Low levels of a sum of two powers, bounded by tangent power laws

In the continuum in three dimensions, H = −∇² + V(r) (ħ = 1, mass ½), with V(r) = r^(3/2) + r. A level (n,ℓ) has n radial nodes and angular momentum ℓ. Bound (0,0), (0,1), (0,2), (0,3), (2,0), (1,2), (0,4), (2,1) and (3,0), with errors relative to each level's kinetic energy.

Bounds are rounded outwards (lower ones down, upper ones up). Errors and gaps come from the printed numbers.

Here V′ = 1 + 1.5√r is positive, and V″ = 0.75/√r. If V is a convex function of h(r), each tangent c + a h lies below V and bounds every level from below, by min–max. Concavity gives upper bounds. Any contact radius t is valid. The tables round the best t, and give the tangent's a and c, the level in the potential a h, and the bound that results. Errors are measured from the middle of the node count's intervals, in the last table.

For h = −1/r, rV″ + 2V′ = 2 + 3.75√r is positive, so V is convex in h. Then a = t² + 1.5t^(5/2) and c = 2t + 2.5t^(3/2). The Coulomb levels give E ≥ c − 0.25a²/N², with N = n + ℓ + 1. This is best where t³V′ = t³ + 1.5t^(7/2) equals 2N².
level | N | t | a | c | level of a h | lower | error
(0,0) | 1 | 0.93 | 2.116 | 4.102 | −1.119 | 2.98 | 61%
(0,1) | 2 | 1.42 | 5.6206 | 7.070 | −1.974 | 5.09 | 35%
(0,2) | 3 | 1.81 | 9.8874 | 9.708 | −2.716 | 6.99 | 25%
(0,3) | 4 | 2.2 | 15.61 | 12.558 | −3.807 | 8.75 | 19%
(2,0) | 3 | 1.81 | 9.8874 | 9.708 | −2.716 | 6.99 | 88%
(1,2) | 4 | 2.2 | 15.61 | 12.558 | −3.807 | 8.75 | 50%
(0,4) | 5 | 2.5 | 21.073 | 14.882 | −4.441 | 10.44 | 16%
(2,1) | 4 | 2.2 | 15.61 | 12.558 | −3.807 | 8.75 | 73%
(3,0) | 4 | 2.2 | 15.61 | 12.558 | −3.807 | 8.75 | 91%

For h = r², rV″ − V′ = −1 − 0.75√r is negative, so V is concave in h. Then a = 0.5/t + 0.75/√t and c = 0.5t + 0.25t^(3/2). The oscillator gives E ≤ c + M√a, with M = 4n + 2ℓ + 3. This is best where t³V′ = t³ + 1.5t^(7/2) equals 0.5M².
level | M | t | a | c | level of a h | upper | error
(0,0) | 3 | 1.19 | 1.1077 | 0.920 | 3.157 | 4.08 | 12%
(0,1) | 5 | 1.63 | 0.8942 | 1.335 | 4.728 | 6.07 | 7.2%
(0,2) | 7 | 1.99 | 0.7829 | 1.697 | 6.194 | 7.90 | 5.2%
(0,3) | 9 | 2.3 | 0.7119 | 2.022 | 7.594 | 9.62 | 3.9%
(2,0) | 11 | 2.6 | 0.6574 | 2.348 | 8.919 | 11.27 | 12%
(1,2) | 11 | 2.6 | 0.6574 | 2.348 | 8.919 | 11.27 | 8.5%
(0,4) | 11 | 2.6 | 0.6574 | 2.348 | 8.919 | 11.27 | 3.1%
(2,1) | 13 | 2.9 | 0.61283 | 2.685 | 10.177 | 12.87 | 11%
(3,0) | 15 | 3.1 | 0.58726 | 2.915 | 11.495 | 14.41 | 12%

For h = r, V″ = 0.75/√r is positive, so V is convex in h. Then a = 1 + 1.5√t and c = −0.5t^(3/2). By scaling, E ≥ c + ε a^(2/3), where ε is a node-count bound for −∇² + r.
level | ε | t | a | c | level of a h | lower | error
(0,0) | 2.3381 | 1.13 | 2.5945 | −0.6006 | 4.4147 | 3.814 | 5.8%
(0,1) | 3.3612 | 1.57 | 2.8795 | −0.9836 | 6.8031 | 5.819 | 3.7%
(0,2) | 4.2481 | 1.94 | 3.08926 | −1.3511 | 9.0108 | 7.659 | 2.8%
(0,3) | 5.0509 | 2.3 | 3.27486 | −1.7441 | 11.1386 | 9.394 | 2.2%
(2,0) | 5.5205 | 2.5 | 3.3717 | −1.976 | 12.413 | 10.43 | 7.6%
(1,2) | 5.6297 | 2.5 | 3.3717 | −1.976 | 12.659 | 10.68 | 5.2%
(0,4) | 5.7944 | 2.6 | 3.41868 | −2.0962 | 13.1496 | 11.053 | 1.8%
(2,1) | 6.2076 | 2.7 | 3.4648 | −2.218 | 14.214 | 11.99 | 6.9%
(3,0) | 6.7867 | 3 | 3.5981 | −2.598 | 15.936 | 13.33 | 7.8%

For h = r^(3/2), rV″ − V′/2 = −0.5 is negative, so V is concave in h. Then a = 2/(3√t) + 1 and c = t/3. By scaling, E ≤ c + ε a^(4/7), where ε is a node-count bound for −∇² + r^(3/2).
level | ε | t | a | c | level of a h | upper | error
(0,0) | 2.7081 | 1.17 | 1.61633 | 0.3900 | 3.5631 | 3.954 | 3.5%
(0,1) | 4.2509 | 1.6 | 1.52705 | 0.5333 | 5.4143 | 5.948 | 1.9%
(0,2) | 5.7052 | 1.97 | 1.47498 | 0.6567 | 7.1239 | 7.781 | 1.3%
(0,3) | 7.1001 | 2.3 | 1.43959 | 0.7667 | 8.7435 | 9.511 | 0.94%
(2,0) | 8.2269 | 2.5 | 1.4216 | 0.833 | 10.059 | 10.90 | 3.4%
(1,2) | 8.3108 | 2.6 | 1.413449 | 0.8667 | 10.1278 | 10.995 | 2.1%
(0,4) | 8.4507 | 2.6 | 1.41345 | 0.86667 | 10.29834 | 11.166 | 0.74%
(2,1) | 9.521 | 2.8 | 1.3984 | 0.933 | 11.532 | 12.47 | 2.9%
(3,0) | 10.732 | 3.1 | 1.3786 | 1.033 | 12.893 | 13.93 | 3.1%

A validated node count gives the true levels. They are shown with the gap between the best bounds above, the uncertified kinetic energy and mean radius, and the local power 1 + rV″/V′ there:
level | E between | envelope gap | ⟨T⟩ | ⟨r⟩ | power
(0,0) | 3.9010 and 3.9011 | 9.3% | 1.51 | 1.12 | 1.31
(0,1) | 5.9043 and 5.9044 | 5.6% | 2.31 | 1.56 | 1.33
(0,2) | 7.7426 and 7.7427 | 4.0% | 3.04 | 1.93 | 1.34
(0,3) | 9.4757 and 9.4758 | 3.1% | 3.74 | 2.26 | 1.35
(2,0) | 10.754 and 10.755 | 11% | 4.26 | 2.42 | 1.35
(1,2) | 10.9026 and 10.9027 | 7.3% | 4.32 | 2.47 | 1.35
(0,4) | 11.1332 and 11.1333 | 2.6% | 4.41 | 2.56 | 1.35
(2,1) | 12.329 and 12.330 | 9.8% | 4.90 | 2.69 | 1.36
(3,0) | 13.759 and 13.760 | 11% | 5.48 | 2.90 | 1.36

Of the eight steps between these levels in order of energy, the envelopes prove (0,0) < (0,1), (0,1) < (0,2), (0,2) < (0,3), (0,3) < (2,0), (1,2) < (0,4), (0,4) < (2,1) and (2,1) < (3,0). Convexity in −1/r itself (Baumgartner–Grosse–Martin) puts (1,2) above (0,3), (2,1) above (1,2) and (3,0) above (2,1), in fact by 1.4, 1.4 and 1.4. Concavity in r² puts (2,0) below (1,2) and (1,2) below (0,4), in fact by 0.15 and 0.23.